A one-dimensional cluster ABCD with contact forces

The real line holds one particle A of mass 5, one particle B of mass 1, one particle C of mass 9 and one particle D of mass 5. H = Σpᵢ²/2mᵢ + Σgᵢⱼδ(xᵢ − xⱼ) over six pairs (ħ = 1), where g(AB) = −2, g(AC) = 0, g(AD) = −1, g(BC) = −2, g(BD) = 1 and g(CD) = 0. Is ABCD stable, and where is the bottom E of its spectrum?

Decimal bounds are rounded outwards (lower ones down, upper ones up). Percentages come from the printed bounds.

A pair of reduced mass μ has the cusp exp(−κ|x|), with κ = −μg: κ(AB) = 2 × 5/6 = 5/3, κ(AC) = 0 × 45/14 = 0, κ(AD) = 1 × 5/2 = 5/2, κ(BC) = 2 × 9/10 = 9/5, κ(BD) = −1 × 5/6 = −5/6 and κ(CD) = 0 × 45/14 = 0. So AB is bound at −½ × 5/3 × 2 = −5/3, AD is bound at −½ × 5/2 × 1 = −5/4 and BC is bound at −½ × 9/5 × 2 = −9/5.

Hall–Post: the internal kinetic energy is the sum of the pairs' relative ones with weights (mᵢ + mⱼ)/20, and each weight divides that pair's energy. Dropping the BD repulsion leaves E ≥ −(5/3)/(3/10) − (5/4)/(1/2) − (9/5)/(1/2) = −1049/90 ≥ −11.6556.

Barta: E is at least the least Hψ/ψ of any positive ψ. The product ψ of the six cusps cancels every δ, and decays in each gap at the rate a = Σκ of the pairs spanning it. With vᵢ = −∂ᵢ ln ψ/mᵢ, the twelve orderings up to reflection have
ordering | a | v | Hψ/ψ = −Σ½mv² | probability, rounded to sum to 1
ABCD | 25/6, 52/15, 5/3 | −5/6, 7/10, 1/5, 1/3 | −439/180 | 0.0325
ABDC | 25/6, 52/15, 9/5 | −5/6, 7/10, 1/3, 1/5 | −439/180 | 0.0301
ACBD | 25/6, 179/30, 5/3 | −5/6, −1/5, 43/10, 1/3 | −2059/180 | 0.0189
ACDB | 25/6, 179/30, 79/30 | −5/6, −1/5, 2/3, 79/30 | −1169/180 | 0.0119
ADBC | 25/6, 5/6, 9/5 | −5/6, 2/3, −29/30, 1/5 | −629/180 | 0.1250
ADCB | 25/6, 5/6, 79/30 | −5/6, 2/3, −1/5, 79/30 | −1169/180 | 0.0854
BACD | 79/30, 52/15, 5/3 | −79/30, −1/6, 1/5, 1/3 | −719/180 | 0.0514
BADC | 79/30, 52/15, 9/5 | −79/30, −1/6, 1/3, 1/5 | −719/180 | 0.0475
BCAD | 79/30, 5/6, 5/3 | −79/30, 1/5, −1/6, 1/3 | −719/180 | 0.2136
BDAC | 79/30, 179/30, 9/5 | −79/30, −2/3, 5/6, 1/5 | −1169/180 | 0.0276
CABD | 9/5, 179/30, 5/3 | −1/5, −5/6, 43/10, 1/3 | −2059/180 | 0.0436
CBAD | 9/5, 5/6, 5/3 | −1/5, 29/30, −1/6, 1/3 | −179/180 | 0.3125
The least value, in ACBD and CABD, proves E ≥ −2059/180 ≥ −11.4389. The probabilities go as 1/Πa, and averaging with their unrounded values gives E ≤ −147/40 = −3.6750.

The v need not be a gradient. Squaring ∂ᵢ + mᵢvᵢ proves E ≥ −max Σ½mv² whenever the separation speeds of two neighbours, before and after their exchange, add up to at least −2g: 4 for AB, 0 for AC, 2 for AD, 4 for BC, −2 for BD and 0 for CD. The optimum rounds to this, with v reversed and negated in mirror images.
ordering | v | Σ½mv²
ABCD | −1.19, −0.28, 0.56, 0.23 | 5.1229
ABDC | −1.21, −0.07, 0.22, 0.55 | 5.14495
ACBD | −0.42, −0.11, 3.05, 0.02 | 5.1477
ACDB | −0.87, −0.15, 0.78, 1.81 | 5.15255
ADBC | −0.94, 0.76, −1.53, 0.26 | 5.12765
ADCB | −0.8, 0.74, −0.19, 2.02 | 5.17165
BACD | −3.09, 0, 0.27, 0.14 | 5.1511
BADC | −3.02, −0.16, 0.19, 0.32 | 5.17525
BCAD | −3.04, 0.18, −0.09, 0.37 | 5.1291
BDAC | −1.79, −0.78, 0.87, 0.15 | 5.11655
CABD | −0.12, −0.43, 3.04, 0.03 | 5.1501
CBAD | −0.77, 0.01, 0.54, 0.84 | 5.1611
In BCAD, for instance, BC has 3.22 + 0.78 = 4 with CBAD, CA has −0.27 + 0.27 = 0 with BACD and AD has 0.46 + 1.54 = 2 with BCDA. Hence E ≥ −5.17525.

For an upper bound, let the rate in a gap depend freely on the two groups that it separates: a = 4.5 for A–BCD, 2.7 for B–ACD, 3.3 for C–ABD, 2 for D–ABC, 4.3 for AB–CD, 5.5 for AC–BD and 2.6 for AD–BC.
ordering | probability, rounded to sum to 1 | v | Σ½mv² | contacts Σga
ABCD | 0.0679 | −0.9, 0.2, 23/90, 0.4 | 2.739 | −9 − 8.6 = −17.6
ABDC | 0.0411 | −0.9, 0.2, 0.2, 11/30 | 2.750 | −9 + 4.3 = −4.7
ACBD | 0.0531 | −0.9, −1/9, 3.5, 0.4 | 8.606 | −11 + 2 = −9
ACDB | 0.0393 | −0.9, −1/9, 0.56, 2.7 | 6.510 | 2.7
ADBC | 0.0680 | −0.9, 0.38, −0.7, 11/30 | 3.236 | −4.5 + 2.6 − 6.6 = −8.5
ADCB | 0.0831 | −0.9, 0.38, −1/90, 2.7 | 6.032 | −4.5 − 5.4 = −9.9
BACD | 0.1131 | −2.7, −0.32, 23/90, 0.4 | 4.595 | −5.4
BADC | 0.0685 | −2.7, −0.32, 0.2, 11/30 | 4.606 | −5.4 − 4.3 = −9.7
BCAD | 0.1870 | −2.7, 1/90, 0.12, 0.4 | 4.082 | −5.4 − 2 = −7.4
BDAC | 0.0536 | −2.7, −0.56, 0.44, 11/30 | 5.518 | 2.7 − 5.5 = −2.8
CABD | 0.0723 | −11/30, −0.44, 3.5, 0.4 | 7.614 | −11 + 2 = −9
CBAD | 0.1530 | −11/30, 0.7, 0.12, 0.4 | 1.286 | −6.6 − 5.2 − 2 = −13.8
The unrounded entries give E ≤ −4.3573, and sums of 3, 8 and 24 such functions give −4.4100, −4.4852 and −4.5283 (1.3 s).

Against E ≤ −4.5283, relative gaps are 157% for Hall–Post, 153% for Barta and 14% for the unrounded v, whose bound is −5.1454 (30 ms). Dropping the BD repulsion lowers that to −5.939.

The same bound on the fragments gives thresholds of at least −4.6211 for D + ABC, −61/20 for AD + BC, at least −2.3345 for C + ABD, at least −1.8001 for A + BCD, −5/3 for AB + CD, at least −1.2501 for B + ACD and 0 for AC + BD. The upper bound is not below the value for D + ABC, so stability is left open.